The mixture A₁₀B₆ in a one-dimensional trap, with Gaussian forces

Ten bosons A of mass 3 and six bosons B of mass 1 move in ℝ, each with p²/2m + ½mx² (ħ = ω = 1). A pair at distance r has V = −0.4 exp(−r²) for AA, V = 0.4 exp(−r²) for AB and V = 0.2 exp(−r²) for BB. E is the ground-state energy.

Bounds, including those on the pairs' levels, are rounded outwards (lower ones down, upper ones up). The gap and its percentage come from the printed numbers.

The total mass is 30 + 6 = 36. Post's identity makes H − 1/2 a sum of pair terms ½wp² + ½kr² + V, with k = mm′/36 and w = (m + m′)²/(36mm′). Bazley's projection certifies their levels.
pair | number | k | w | √(wk) | first order | level ≥
AA | 45 | 1/4 | 1/9 | 0.16667 | 0.0833 − 0.3098 | −0.2440
AB | 60 | 1/12 | 4/27 | 0.1111 | 0.0556 + 0.2619 | 0.2338
BB | 15 | 1/36 | 1/9 | 0.05556 | 0.0278 + 0.1155 | 0.1028
So E ≥ 0.5 − 45 × 0.2440 + 60 × 0.2338 + 15 × 0.1028 = 5.0900.

The internal kinetic energy of A₁₀ and B₆ can be reshared, since any normalized mix of pᵢ − P/N, pⱼ − P′/N′ and two species' relative momentum is conjugate to r, with P and P′ their total momenta. A share s from N bosons of total mass M gives like pairs w = 4s/M, and n unlike pairs √w = Σ√(s(N − 1)²/Mn) + √((M + M′)²/36MM′n). A gives 0.9 (was 5/6) to AA and 0.1 (was 1/6) to AB; B gives 0.84 (was 5/6) to AB and 0.16 (was 1/6) to BB (0.29 s to optimize).
pair | w, rounded down | √(wk) | first order | level ≥
AA | 0.9 × 2/15 ≥ 0.12000 | 0.1732 | 0.0866 − 0.3074 | −0.2384
AB | [√(0.1 × 9/200) + √(0.84 × 5/72) + √(1/300)]² ≥ 0.13420 | 0.1058 | 0.0529 + 0.2655 | 0.2306
BB | 0.16 × 2/3 ≥ 0.10666 | 0.05443 | 0.0272 + 0.1163 | 0.1021
Now E ≥ 0.5 − 45 × 0.2384 + 60 × 0.2306 + 15 × 0.1021 = 5.1395.

From above take exp(−½Σar²), with a = 0.45 for AA, 0.02 for AB and 0.018 for BB. A pair has ⟨r²⟩ = (1/2)R and ⟨exp(−r²)⟩ = (1 + R)^(−1/2), where R is its resistance in a network of conductances a. Modes within A have stiffness 10 × 0.45 + 6 × 0.02 = 4.62 and within B have stiffness 10 × 0.02 + 6 × 0.018 = 0.308. Energies are rounded up.
pair | R | (1/4)a(1/m + 1/m′) | (1/4)kR | ⟨V⟩ | all such pairs
AA | 2/4.62 ≈ 0.4329 | 0.0750 | 0.0271 | −0.3341 | −10.4400
AB | (9/10)/4.62 + (5/6)/0.308 + 1/1.200 ≈ 3.734 | 0.0067 | 0.0778 | 0.1839 | 16.1040
BB | 2/0.308 ≈ 6.494 | 0.0090 | 0.0451 | 0.0731 | 1.9080
With the centre of mass, E ≤ 8.0720.

So 5.1395 ≤ E ≤ 8.0720. The gap 2.9325 is 11% of the trial state's Σ|⟨V⟩| = 27.2, and resharing gained little. Gaussians of the unrounded widths overshoot the reshared levels by totals of 0.0315 for AA, 2.4051 for AB and 0.3031 for BB, leaving 0.1928 for the trial state's extra kinetic energy and rounding. Whether E is above the free 8 stays open.

Changing only AB gives:
V for AB | A's share to AB | Post | reshared | upper
−0.4 exp(−r²) | 0.27 | −23.536 | −23.391 | −22.218
0.2 exp(−r²) | 0.03 | 1.130 | 1.389 | 2.103
0.8 exp(−r²) | 0.21 | 8.408 | 8.450 | 17.946